Ising model on the Shastry–Sutherland lattice, with J₁, J₂, J₃, J₆ and h

The infinite Shastry–Sutherland lattice has sites (1,−2), (−2,−1), (2,1), (−1,2), repeated with periods (6,0) and (0,6), with metric R² = x² + y². Each site has a spin σ = ±1, and H = Σ J σᵢσⱼ − Σ h σᵢ, counting each pair once, with couplings labelled by symmetry class.

class | R² | example | pairs per site
1 | 8 | (4,−1) to (2,1) | 1/2
2 | 10 | (2,1) to (−1,2) | 2
3 | 20 | (−2,−1) to (2,1) | 1
6 | 36 | (−4,1) to (2,1) | 2

Bound the ground-state energy per site, E₀, for (J₁, J₂, J₃, J₆, h) = (4, 2, 2, 1, 6), (−3, 2, −2, 2, 6), (10, 10, 7, 4, 27), (6, 6, 4, 1, 6) and (4, 4, 2, 2, 1).

With spatial averages M = ⟨σ⟩ and C = ⟨σᵢσⱼ⟩, the energy per site is E = (1/2)J₁C₁ + 2J₂C₂ + J₃C₃ + 2J₆C₆ − hM. An inequality that holds in every state of a small cluster can be averaged over all the cluster's symmetry images. That makes it a linear constraint on these moments in any configuration, periodic or not. Below, a, b, c, … are the values on a cluster's sites, in order, and brackets give the classes of their pairs. Each step adds a constraint that the last optimum violates, and minimizes E again. The steps were picked from a wider search, with the final certificate known.

For (4, 2, 2, 1, 6), E = −6M + 2C₁ + 4C₂ + 2C₃ + 2C₆. Term by term, E ≥ −16 at the moments (M, C₁, C₂, C₃, C₆) = (1, −1, −1, −1, −1).
On the pair a (−4,1), b (2,1) [in class 6], L₁ = ⟨(1−a)(1−b)⟩ = 1 − 2M + C₆ ≥ 0. It was −2 at the last optimum; now linear programming gives E ≥ −12 at (1, −1, −1, −1, 1).
On (−2,−1), (2,1) [in class 3], L₂ = ⟨(1−a)(1−b)⟩ = 1 − 2M + C₃ ≥ 0. It was −2; now E ≥ −10 at (0, −1, −1, −1, −1).
On the triangle a (2,1), b (−1,2), c (1,4) [bc in class 1; ab, ac in 2], ⟨(a+b+c)²⟩ = 3 + 2C₁ + 4C₂ ≥ 1, as the sum is odd, so L₃ = 1 + C₁ + 2C₂ ≥ 0. It was −2; now E ≥ −6 at (0, −1, 0, −1, −1).
On (1,−2), (−1,2), (1,4) [bc in 1; ab in 3; ac in 6], (a+b+c)² ≥ 1 gives L₄ = 1 + C₁ + C₃ + C₆ ≥ 0. It was −2, but (0, 1, −1, −1, −1) still reaches −6.
On (1,−2), (2,1), (−1,2) [ab, bc in 2; ac in 3], (a+b+c)² ≥ 1 gives L₅ = 1 + 2C₂ + C₃ ≥ 0. It was −2; now E ≥ −16/3 at (1/3, −1/3, −1/3, −1/3, −1/3).
On a (1,−2), b (2,1), c (−1,2), d (1,4) [cd in 1; ab, bc, bd in 2; ac in 3; ad in 6], ⟨(a+b+c+d−1)²⟩ = 5 − 8M + 2C₁ + 6C₂ + 2C₃ + 2C₆ ≥ 1, so L₆ = 2 − 4M + C₁ + 3C₂ + C₃ + C₆ ≥ 0. It was −4/3; now E ≥ −11/3 at (1/2, −1, 1/3, 0, 0).
On (4,−1), (2,1) [in class 1], L₇ = ⟨(1−a)(1−b)⟩ = 1 − 2M + C₁ ≥ 0. It was −1; now E ≥ −32/9 at (1/3, −1/3, 1/9, −1/3, −1/3).
The certificate is E + 32/9 = (1/9)L₁ + (1/9)L₂ + (5/9)L₄ + (4/3)L₆ + (1/9)L₇, in which no term is negative. From above, a search of periodic cells suggests σ = −1 only at (4,−7), (−4,−5), (−7,−4), (1,−2), (10,−1), (2,1), (5,2), (−5,4), (−2,5), (8,7), (−1,8), (7,10), with periods (18,0), (0,18) (36-site cell). Per cell 12 of 18, 32 of 72, 24 of 36 and 48 of 72 pairs are antiparallel, which matches the optimum, so E₀ = −32/9.
Relative to the ordering energy (a uniformly random configuration’s energy minus this one’s), 32/9, the gap went 350%, 238%, 181%, 69%, 69%, 50%, 3.1%, 0, and dropping one constraint reopens it to 3.1% (L₁), 3.1% (L₂), 31% (L₄), 50% (L₆) or 3.1% (L₇). For general couplings the multipliers are (24J₆ + 3h − 3J₁ − 8J₂ − 6J₃)/18 on L₁, (12J₃ + 3h − 3J₁ − 8J₂ − 12J₆)/18 on L₂, (3J₁ − 4J₂ + 6J₃ + 12J₆ − 3h)/18 on L₄, 2J₂/3 on L₆ and (6J₁ − 8J₂ − 6J₃ − 12J₆ + 3h)/18 on L₇. Varying h alone, the proof holds for 16/3 ≤ h ≤ 28/3.

For (−3, 2, −2, 2, 6), E = −6M − (3/2)C₁ + 4C₂ − 2C₃ + 4C₆. With L₁ to L₇, E ≥ −23/2 at (0, 1, −1, 1, −1).
On the sites of L₄, (a−b+c)² ≥ 1 gives L₈ = 1 − C₁ − C₃ + C₆ ≥ 0. It was −2; now E ≥ −41/6 at (1, 1, −1/3, 1, 1).
On (2,1), (−1,2) [in class 2], L₉ = ⟨(1−a)(1−b)⟩ = 1 − 2M + C₂ ≥ 0. It was −4/3; now E ≥ −37/6 at (1/3, −1/3, −1/3, 1, −1/3).
On a (1,−2), b (4,−1), c (2,1), d (−1,2), e (1,4) [bc, de in 1; ab, ac, cd, ce in 2; ad in 3; bd, be in a further class 5, with R² = 34; ae in 6], ⟨(2a+b+c−d+e−1)²⟩ = 9 − 8M + 8C₂ − 4C₃ + 4C₆ ≥ 1, so L₁₀ = 2 − 2M + 2C₂ − C₃ + C₆ ≥ 0. It was −2/3; now E ≥ −35/6 at (1/3, 1/3, −1/3, 1/3, −1/3).
The certificate is E + 35/6 = (1/3)L₁ + (5/6)L₆ + (7/3)L₈ + (1/2)L₉ + (1/2)L₁₀. Take σ = −1 only where x − y ≡ 0, 1, 8 mod 9 (12-site cell). Per cell 2 of 6, 16 of 24, 4 of 12 and 16 of 24 pairs are antiparallel, which matches the optimum, so E₀ = −35/6.
Relative to the ordering energy, 35/6, the gap went 97%, 17%, 5.7%, 0, and dropping one constraint reopens it to 2.9% (L₁), 7.1% (L₆), 29% (L₈), 5.7% (L₉) or 5.7% (L₁₀). The simpler choice of σ = −1 only where x + y ≡ 1, 11 mod 12 (8-site cell) has moments (1/2, 0, 0, 1, 0), so the certificate's nonzero term is L₆ = 1, and it lies (5/6)·1 = 5/6 above the lower bound.

For (10, 10, 7, 4, 27), E = −27M + 5C₁ + 20C₂ + 7C₃ + 8C₆. With L₁ to L₁₀, E ≥ −47/3 at (1/3, 1, −1/3, −1/3, −1/3).
On the square a (1,−2), b (−2,−1), c (2,1), d (−1,2) [ab, ac, bd, cd in 2; ad, bc in 3], ⟨(a+b+c+d−1)²⟩ = 5 − 8M + 8C₂ + 4C₃ ≥ 1, so L₁₁ = 1 − 2M + 2C₂ + C₃ ≥ 0. It was −2/3; now E ≥ −46/3 at (0, 1/3, −1/3, −1/3, −1).
On (1,−2), (2,1), (1,4) [ab, bc in 2; ac in 6], (a+b+c)² ≥ 1 gives L₁₂ = 1 + 2C₂ + C₆ ≥ 0. It was −2/3; now E ≥ −103/7 at (1/7, 1/7, −1/7, −3/7, −5/7).
On a (1,−2), b (−2,−1), c (−4,1), d (2,1), e (−1,2), f (1,4), add these lines, whose means follow the arrows:
  −(b + c + e + f) − 2(a + d) → −8M
  bc + ef → 2C₁
  3ad + 2(ab + de) + be + ce + df → 10C₂
  2(ae + bd) → 4C₃
  3af + 2cd → 5C₆
  bf − cf → 0, in class 5
Over 2⁶ states the least sum is −7, so L₁₃ = 7 − 8M + 2C₁ + 10C₂ + 4C₃ + 5C₆ ≥ 0. It was −4/7; now E ≥ −73/5 at (1/5, 1/5, −1/5, −1/5, −3/5).
The certificate is E + 73/5 = (19/10)L₁ + (23/5)L₆ + (8/5)L₁₁ + (1/2)L₁₂ + (1/5)L₁₃. Take σ = −1 only where x − y ≡ 0, 2 mod 5 (20-site cell). Per cell 4 of 10, 24 of 40, 12 of 20 and 32 of 40 pairs are antiparallel, which matches the optimum, so E₀ = −73/5.
Relative to the ordering energy, 73/5, the gap went 7.3%, 5.0%, 0.78%, 0, and dropping one constraint reopens it to 5.8% (L₁), 21% (L₆), 7.3% (L₁₁), 0.91% (L₁₂) or 0.78% (L₁₃). As C₃ = −1/5 − (1/5)L₁ − (4/5)L₆ + (1/5)L₁₁ − L₁₂ + (2/5)L₁₃, any configuration within ε of E₀ has −1/5 − 2ε ≤ C₃ ≤ −1/5 + 2ε.

For (6, 6, 4, 1, 6), E = −6M + 3C₁ + 12C₂ + 4C₃ + 2C₆. With L₁ to L₁₃, E ≥ −7 at (0, −1/3, −1/3, −1/3, −1/3).
On (4,−1), (−1,2), (1,4) [bc in 1; ab, ac in 5], (b+c−a)² ≥ 1 gives 1 + C₁ − 2C₅ ≥ 0. On a (1,−2), b (−2,−1), c (2,1), d (−1,2), e (1,4) [de in 1; ab, ac, bd, cd, ce in 2; ad, bc in 3; be in 5; ae in 6], ⟨(a+b+c+d+e)²⟩ = 5 + 2C₁ + 10C₂ + 4C₃ + 2C₆ + 2C₅ ≥ 1, so 2 + C₁ + 5C₂ + 2C₃ + C₆ + C₅ ≥ 0. Adding these two with weights 1 and 2 cancels C₅ and leaves L₁₄ = 5 + 3C₁ + 10C₂ + 4C₃ + 2C₆ ≥ 0. It was −4/3; now E ≥ −32/5 at (1/10, −1/5, −2/5, 0, −1/5).
On a (1,−2), b (−2,−1), c (4,−1), d (2,1), e (−1,2), f (5,2), g (1,4), k (4,5), add:
  −(a + b + c + d + f + k) → −6M
  cd + eg → 2C₁
  2(ab + fk) + ac + ad + be + cf + de + df + dg + gk → 12C₂
  ae + bd + dk + fg → 4C₃
  bc + ck → 2C₆
Over 2⁸ states the least sum is −6, so L₁₅ = 3 − 3M + C₁ + 6C₂ + 2C₃ + C₆ ≥ 0. It was −1/10; now E ≥ −19/3 at (1/9, −1/3, −1/3, −1/9, −1/9).
The certificate is E + 19/3 = (2/3)L₃ + (2/3)L₆ + (2/3)L₁₁ + (1/3)L₁₄ + (2/3)L₁₅. Take σ = −1 only at (−2,−7), (4,−7), (−7,−4), (−1,−4), (1,−2), (7,−2), (−4,1), (2,1), (−7,2), (5,2), (−2,5), (10,5), (2,7), (8,7), (−5,10), (7,10), with periods (18,0), (0,18) (36-site cell). Per cell 12 of 18, 48 of 72, 20 of 36 and 40 of 72 pairs are antiparallel, which matches the optimum, so E₀ = −19/3.
Relative to the ordering energy, 19/3, the gap went 11%, 1.1%, 0, and dropping one constraint reopens it to 9.2% (L₃), 4.2% (L₆), 4.2% (L₁₁), 3.2% (L₁₄) or 1.1% (L₁₅). As C₃ = −1/9 − (4/9)L₃ + (2/9)L₆ + (11/9)L₁₁ + (4/9)L₁₄ − (10/9)L₁₅, any configuration within ε of E₀ has −1/9 − (5/3)ε ≤ C₃ ≤ −1/9 + (11/6)ε.

For (4, 4, 2, 2, 1), E = −M + 2C₁ + 8C₂ + 2C₃ + 4C₆. With L₁ to L₁₅, E ≥ −81/16 at (1/16, −1/2, −1/4, 0, −1/2).
On a (5,−4), b (1,−2), c (7,−2), d (4,−1), e (2,1), f (−1,2), g (5,2), k (1,4), add:
  −2(a + b + c + d + e + f + g + k) → −16M
  3(ac + fk) + 2de → 8C₁
  2(ad + bd + be + cd + dg + ef + eg + ek) → 16C₂
  ab + bf + cg + gk → 4C₃
  2(ag + bc + bk + fg) → 8C₆
Over 2⁸ states the least sum is −12, so L₁₆ = 3 − 4M + 2C₁ + 4C₂ + C₃ + 2C₆ ≥ 0. It was −1/4; now E ≥ −5 at (1/13, −3/13, −3/13, −3/13, −7/13).
The certificate is E + 5 = (3/4)L₄ + (9/4)L₁₂ + (1/4)L₁₄ + (1/4)L₁₆. Take σ = −1 only where 2x + 3y ≡ 1, 2, 7, 11, 16, 17, 20, 22 mod 24 (16-site cell). Per cell 6 of 8, 20 of 32, 8 of 16 and 24 of 32 pairs are antiparallel, and the moments are (0, −1/2, −1/4, 0, −1/2), so E₀ = −5.
Relative to the ordering energy, 5, the gap went 1.3%, 0, and dropping one constraint reopens it to 15% (L₄), 30% (L₁₂), 4.4% (L₁₄) or 1.3% (L₁₆). The simpler choice of σ = −1 only where x − y ≡ 1 mod 4 (8-site cell) has moments (0, 1, 0, −1, −1), so the certificate's nonzero terms are L₁₄ = 2 and L₁₆ = 2, and it lies (1/4)·2 + (1/4)·2 = 1 above the lower bound.

The searches whose results were kept took 1 s.